Gap of a valence-bond solid of spins 3/2 and 2

An infinite chain repeats the sites A, B, C, D, E, F, of spins 3/2, 3/2, 2, 2, 2, 2. H = Σhᵢ has P(3) on AB, P(5/2) + P(7/2) on BC, P(3) + P(4) on CD, P(3) + P(4) on DE, P(3) + P(4) on EF and P(5/2) + P(7/2) on FA, where P(J) projects two neighbours on total spin J. Bound the bulk gap Δ.

All bounds are rounded outwards (lower ones down, upper ones up). The percentage width comes from the printed bounds, as does the percentage after “at least”, which is rounded down.

The ground state Ω has n = 1, 2, 2, 2, 2, 2 spin-½ singlets on AB, BC, CD, DE, EF, FA, which caps J at 2, 3/2, 2, 2, 2, 3/2, and is unique by the AKLT argument. With x = Sᵢ·Sᵢ₊₁:
AB: J = 0, 1, 2, 3 has x = −15/4, −11/4, −3/4, 9/4, so h = (4x + 15)(4x + 11)(4x + 3)/5760
BC, FA: J = 1/2, 3/2, 5/2, 7/2 has x = −9/2, −3, −1/2, 3, so h = −(2x + 9)(x + 3)(x − 4)/90
CD, DE, EF: J = 0, 1, 2, 3, 4 has x = −6, −5, −3, 0, 4, so h = −(x + 6)(x + 5)(x + 3)(3x − 14)/1260

Upper bounds. The single mode ΣuᵢSᵢᶻΩ is orthogonal to Ω. Sᵢᶻ raises a bond's total spin J by at most 1, so the bond costs K|uᵢ − uᵢ₊₁|², with K the product of the top J's probability, the mean squared matrix element and the first penalty. Correlations are ⟨SᵢᶻSⱼᶻ⟩ = (Sᵢ+1)(Sⱼ+1)/3 times −n/(n+2) for each bond between.
bond | J: probability | squared element | K | −n/(n+2)
AB | 0: 1/6, 1: 5/12, 2: 5/12 | 2 → 3: 7/20 | 7/48 | −1/3
BC | 1/2: 1/2, 3/2: 1/2 | 3/2 → 5/2: 7/10 | 7/20 | −1/2
CD | 0: 1/5, 1: 9/20, 2: 7/20 | 2 → 3: 4/5 | 7/25 | −1/2
DE | 0: 1/5, 1: 9/20, 2: 7/20 | 2 → 3: 4/5 | 7/25 | −1/2
EF | 0: 1/5, 1: 9/20, 2: 7/20 | 2 → 3: 4/5 | 7/25 | −1/2
FA | 1/2: 1/2, 3/2: 1/2 | 3/2 → 5/2: 7/10 | 7/20 | −1/2
For uᵢ = (−1)ⁱ a cell has energy 2023/300 and squared norm 2239/57, so Δ ≤ 0.172. Multiplying uᵢ by 2, 2, 2, 3, 3, 2 on A, B, C, D, E, F changes these to 2821/75 and 63656/285, so Δ ≤ 0.169. Optimizing a plane wave that alters Ω's matrix-product tensors on 1, 2, 3 sites (31, 135, 547 parameters, 1 s) gives Δ ≤ 0.168, 0.136, 0.1330 at a phase per cell of 0. On 2 sites, waves with Sᶻ = 0, 1, 2 give 0.136, 0.136, 0.363.

On three sites the penalized spins of the two bonds overlap by 6j symbols. The lowest sectors of h₁ + h₂ with several states in which both bonds can be penalized:
sites | total spin | bond spins | overlaps | least nonzero level
ABC | 1 | 3 × 5/2 | [[√2/10]] | 50E² − 100E + 49 = 0, E = (10 − √2)/10
ABC | 2 | 3 × 5/2,7/2 | [[3√21/35,√7/35]] | 3/5
ABC | 3 | 3 × 5/2,7/2 | [[9√7/35,√70/35]] | (E − 1)(25E² − 50E + 12) = 0, E = (5 − √13)/5
BCD | 3/2 | 5/2,7/2 × 3 | [[3√21/35], [√7/35]] | 3/5
BCD | 5/2 | 5/2,7/2 × 3,4 | [[13√14/70,3√30/70], [3√42/70,√10/70]] | 875E⁴ − 3500E³ + 4710E² − 2420E + 336 = 0, E = 0.2156
BCD | 7/2 | 5/2,7/2 × 3,4 | [[2√105/35,4/7], [√70/14,√6/14]] | (E − 2)(35E² − 70E + 33) = 0, E = (35 − √70)/35
CDE | 2 | 3,4 × 3,4 | [[1/2,3√7/70], [3√7/70,1/70]] | (175E² − 260E + 84)(175E² − 440E + 264) = 0, E = (26 − 2√22)/35
CDE | 3 | 3,4 × 3,4 | [[7/10,√21/14], [√21/14,1/14]] | (35E² − 43E + 6)(35E² − 97E + 60) = 0, E = (43 − √1009)/70
CDE | 4 | 3,4 × 3,4 | [[1/2,√77/14], [√77/14,3/14]] | 5/7
FAB has the same least levels as ABC.
EFA has the same least levels as BCD.
DEF has the same least levels as CDE.
Over all sectors, listed or not, the nonzero levels are at least 0.2788 on ABC and FAB; 0.2155 on BCD and EFA; 0.1605 on CDE and DEF. As H² ≥ Σ(hᵢ + hᵢ₊₁)² − Σhᵢ², and h² is at most its largest weight times h, H² ≥ γH holds with γ, set by DE, equal to 0.1605 + 0.1605 − 1, which is not positive.

Lower bounds. Let εₘ be the least nonzero level of m consecutive terms with open ends. Terms more than 1 apart commute, so their products are ≥ 0, and ‖h‖ ≤ 1. Squaring the block and adding its translates, as Knabe did, then gives Δ ≥ (mεₘ − 1)/(m − 1), which no length below makes positive. Gosset and Mozgunov's weights j(m + 1 − j) on the terms give (35/32)(ε₅ − 1/7) at m = 5. More flexibly, a semidefinite program makes Σᵢⱼhᵢhⱼ/(m − |i − j|) − γΣhᵢ/m + Y⊗1 − 1⊗Y ≥ 0 on the block, where Y acts on the excited states of m − 1 terms, within each total spin. Over all translates Y cancels and only distant products are missing, so H² ≥ γH and Δ ≥ γ.
m | largest matrix | εₘ ≥ | its total spin and sites | Gosset–Mozgunov | unknowns in Y | γ | seconds
2 | 5 | 0.1605 | 3, CDE | none | 11 | fails (≈ −0.57) | 0.09
3 | 17 | 0.1495 | 2, CDEF | none | 158 | 0.0247 | 0.5
4 | 60 | 0.1464 | 5/2, BCDEF | none | 2289 | 0.1232 | 5
5 | 216 | 0.1488 | 1, BCDEFA | 0.0065 | – | not run | 0.8

What mattered at m = 3. Each version of that inequality is limited by a worst block state (uncertified), whose products at distance 0, 1, … add up to about the best γ, in units of its energy. With Y = 0 it has 22.4, 55.2, 22.4% of its energy on successive terms, whereas Y forces equal shares, on average over where the block starts.
version | % of its energy in the leading parts of h | products by distance | γ
Y = 0 | DE(3): 55, CD(3): 20, EF(3): 20, CD(4): 2, the rest: 3 | 1.000, −1.259, 0.102 | none
no products beyond distance 1 | CD(3): 16, EF(3): 16, DE(3): 15, AB(3): 15, the rest: 38 | 1.000, −1.336 | none
full | DE(3): 22, CD(3): 19, EF(3): 19, BC(5/2): 13, the rest: 27 | 1.0000, −1.0657, 0.0905 | 0.0247

So 0.1232 ≤ Δ ≤ 0.1330, a width of 7.4% of the upper bound. The bound from the best explicit u above is too high by at least 27%.